Sharing the kinetic energy among the terms of the potential −2/√r + 10√r + r⁶

In the continuum in three dimensions, H = −∇² + V(r) (ħ = 1, mass ½), with V(r) = −2/√r + 10√r + r⁶. Bound the lowest level E for ℓ = 0, ℓ = 4 and ℓ = 6 by splitting H into three one-term problems. Errors, in brackets, are relative to the kinetic energy.

Bounds are rounded outwards (lower ones down, upper ones up), and the scaled levels ε are rounded down. Errors come from the printed numbers.

Give each term a share x of T = −∇². The lowest level of a sum is at least the sum of the lowest levels, which by scaling are 2^(4/3) ε/x^(1/3) for −2/√r, 10^(4/5) x^(1/5) ε for 10√r and x^(3/4) ε for r⁶. Each ε is the level for coefficients of unit size. It depends on λ, where the centrifugal term is (λ² − ¼)/r². Validated node counts bound ε from below. The best shares make ⟨T⟩ equal in the pieces' own ground states. Next, λ²/r² can have its own shares y, so that a piece's kinetic part is proportional to x(−d²/dr² − 1/(4r²)) + yλ²/r², and its own λ is λ√(y/x). The best y make the pieces agree on ⟨1/r²⟩ too. Moments are uncertified, as is a piece's slack, which is its energy in the true state minus its lowest level. Errors are measured from the middle of the true level's interval.

For ℓ = 0, λ = 0.5, and the true level has 10.1400 < E < 10.1401, ⟨T⟩ ≈ 4.29 and ⟨1/r²⟩ ≈ 6.00. With ε = −0.438042, 1.83339 and 4.33859, equal shares give −1.592 + 9.286 + 1.903, or E ≥ 9.59 (13%), and ⟨T⟩ ≈ 1.59, 5.57 and 4.28. Shares 0.161, 0.476 and 0.363 give −2.029 + 9.972 + 2.029, or E ≥ 9.97 (4.0%), with ⟨T⟩ ≈ 4.20, 4.19 and 4.19, and ⟨1/r²⟩ ≈ 7.45, 6.37 and 4.76. With both kinds of share:
term | x | y | own λ | ε | level | ⟨1/r²⟩ | share of slack
−2/√r | 0.11 | 0.241 | 0.74009 | −0.385106 | −2.025 | 6.07 | 24%
10√r | 0.44 | 0.528 | 0.54772 | 1.85974 | 9.957 | 6.07 | 34%
r⁶ | 0.45 | 0.231 | 0.35824 | 3.82366 | 2.101 | 6.08 | 42%
This sums to E ≥ 10.03 (2.6%), so y removes 35% of the error. The radial function exp(−½(r/b)²) has ⟨H⟩ ≈ 1.5/b² − 2.04553/√b + 10.3705√b + 13.125b⁶. At b = 0.59 that is 4.3091 − 2.6631 + 7.9657 + 0.5536, so E ≤ 10.166 (0.60%).

For ℓ = 4, λ = 4.5, and the true level has 34.3108 < E < 34.3109, ⟨T⟩ ≈ 19.7 and ⟨1/r²⟩ ≈ 0.757. With ε = −0.159171, 3.21233 and 25.0415, equal shares give −0.58 + 16.27 + 10.99, or E ≥ 26.6 (39%), and ⟨T⟩ ≈ 0.578, 9.76 and 24.7. Shares 0.0237, 0.139 and 0.8373 give −1.396 + 13.659 + 21.919, or E ≥ 34.18 (0.66%), with ⟨T⟩ ≈ 19.6, 19.7 and 19.6, and ⟨1/r²⟩ ≈ 0.853, 0.825 and 0.745. With both kinds of share:
term | x | y | own λ | ε | level | ⟨1/r²⟩
−2/√r | 0.0066 | 0.0281 | 9.2853 | −0.102486 | −1.3768 | 0.756
10√r | 0.064 | 0.161 | 7.1373 | 3.77597 | 13.7488 | 0.759
r⁶ | 0.9294 | 0.8109 | 4.2033 | 23.1621 | 21.9245 | 0.758
This sums to E ≥ 34.296 (0.075%), so y removes 89% of the error. The radial function r⁴ exp(−½(r/b)^2.6) has ⟨H⟩ ≈ 10.295365/b² − 1.55955/√b + 12.9513√b + 38.1914b⁶. At b = 0.724 that is 19.6410 − 1.8329 + 11.0200 + 5.5004, so E ≤ 34.329 (0.092%).

For ℓ = 6, λ = 6.5, and the true level has 48.83080 < E < 48.83081, ⟨T⟩ ≈ 30.0 and ⟨1/r²⟩ ≈ 0.592. With ε = −0.127737, 3.65155 and 38.8958, equal shares give −0.46 + 18.49 + 17.06, or E ≥ 35.0 (46%), and ⟨T⟩ ≈ 0.464, 11.1 and 38.4. Shares 0.0146, 0.096 and 0.8894 give −1.317 + 14.419 + 35.623, or E ≥ 48.72 (0.37%), with ⟨T⟩ ≈ 30.1, 30.0 and 30.0, and ⟨1/r²⟩ ≈ 0.650, 0.634 and 0.587. With both kinds of share:
term | x | y | own λ | ε | level | ⟨1/r²⟩
−2/√r | 0.0037 | 0.0166 | 13.768 | −0.0798948 | −1.30164 | 0.592
10√r | 0.04 | 0.108 | 10.681 | 4.37709 | 14.50766 | 0.592
r⁶ | 0.9563 | 0.8754 | 6.2190 | 36.8307 | 35.61686 | 0.592
This sums to E ≥ 48.8228 (0.027%), so y removes 93% of the error. The radial function r⁶ exp(−½(r/b)^2.7) has ⟨H⟩ ≈ 16.2433/b² − 1.48614/√b + 13.54904√b + 56.4263b⁶. At b = 0.735 that is 30.0677 − 1.7335 + 11.6159 + 8.8962, so E ≤ 48.847 (0.054%).